Free energy of the lattice gas on the triangular lattice with second neighbours

The infinite triangular lattice with second neighbours has a site at each integer (x,y). Sites that differ by (1,0), (0,1) or (1,−1) share a bond of type 1, and those that differ by (1,1), (2,−1) or (1,−2) share a bond of type 2. Each site holds n = 0 or 1 particles. The Boltzmann weight has a factor (5/6)^(nᵢnⱼ) for each bond of type 1 and (6/5)^(nᵢnⱼ) for each bond of type 2. Z sums these weights on a box of N sites with free boundaries. Bound p = lim (ln Z)/N, which is −βf per site.

Bounds are rounded outwards (lower ones down, upper ones up). Gaps and percentages come from the printed numbers.

The best product state found is uniform. By Gibbs–Bogoliubov, p is at least any state's entropy plus its mean log weight, here ln 2 + (3/4) ln(5/6) + (3/4) ln(6/5), so p ≥ 0.6931.

Order the sites by y, then x, and write the weight as a product of one factor W per site, which depends on that site and on a few earlier ones, its shield. Summing over the last site turns its W into a number R(shield), and so on backwards, so each site multiplies Z by between min R and max R. Moving a positive factor from some sites in one W to their translates in another leaves p unchanged, and can make R more even. Site 0 is the origin, and its shield is the first k of 1, 2, … = (−1,0), (2,−1), (1,−1), (0,−1), (−1,−1), (1,−2), (−2,0), (3,−1), (−3,0), (2,−2), (4,−1), (3,−2), (−4,0).

With nothing moved, only the sites that interact with site 0 matter.
W = (5/6)^(n₀n₁ − n₀n₂ + n₀n₃ + n₀n₄ − n₀n₅ − n₀n₆). The 64 sums run from R(101100) = 1 + 125/216 = 341/216 to R(010011) = 1 + 216/125 = 341/125.
Hence 341/216 ≤ e^p ≤ 341/125, and 0.456 ≤ p ≤ 1.004.

At k = 6, move factors from 1 to 0; 2 to 0; 3 to 0; 4 to 0 and 6 to 0.
W = (5/6)^(n₀n₁ − n₀n₂ + n₀n₃ + n₀n₄ − n₀n₅ − n₀n₆) · (21/23)^(n₀ − n₁ + n₂ − n₃ − n₄ + n₆). The 64 sums run from R(000000) = 1 + 0.913 = 1.913 to R(010011) = 0.834 + 1.315 = 2.149.
Hence, rounding outwards, 1.913 ≤ e^p ≤ 2.149, and 0.648 ≤ p ≤ 0.766.

Next, arbitrary moved factors are optimized for each side separately, the lower one by a local search. The upper bound is then the Markov entropy decomposition, which replaces the entropy per site by that of a site given its shield. Gaps are relative to Δ = p − 0.6931, the gain over uniformly random states, which is 0.0069 at the midpoint of the best bounds.
k | shield states | p ≥ | p ≤ | gap/Δ | time
6 | 64 | 0.693 | 0.707 | 203% | 0.1 s
7 | 128 | 0.6954 | 0.7044 | 130% | 0.1 s
8 | 256 | 0.6954 | 0.7043 | 129% | 0.1 s
9 | 512 | 0.6977 | 0.7022 | 65% | 0.2 s
10 | 1,024 | 0.69969 | 0.70038 | 10% | 0.3 s
11 | 2,048 | 0.69976 | 0.70038 | 9.0% | 0.6 s
12 | 4,096 | 0.69976 | 0.70028 | 7.5% | 3 s
13 | 8,192 | 0.69979 | 0.70027 | 7.0% | 13 s

Adding (2,−2) at k = 10 divides the gap by 6.5, while adding (3,−1) at k = 8 removes 1.1% of it. The table's lower bounds first beat the product state's at k = 7. The Bethe approximation, 0.69938, lies 5.9% of Δ below the best lower bound. At k = 9, the upper bound is 1.004 with nothing moved, 0.7301 with one-site factors and 0.7022 with pairs, as with all factors.

The local distribution that attains the k = 13 upper bound has, uncertified, ⟨nᵢnⱼ⟩ = 0.237 on type 1, ⟨nᵢnⱼ⟩ = 0.265 on type 2 and ⟨nᵢ⟩ = 0.500, against 0.250, 0.250 and 0.500 in the product state. With an added weight w^(nᵢ) for each site, w = 20/21 gives p ≤ 0.67616 and w = 21/20 gives p ≤ 0.72495. As p is convex in ln w, with slope ⟨nᵢ⟩, chords to p ≥ 0.69979 prove 0.484 ≤ ⟨nᵢ⟩ ≤ 0.516, averaged over sites.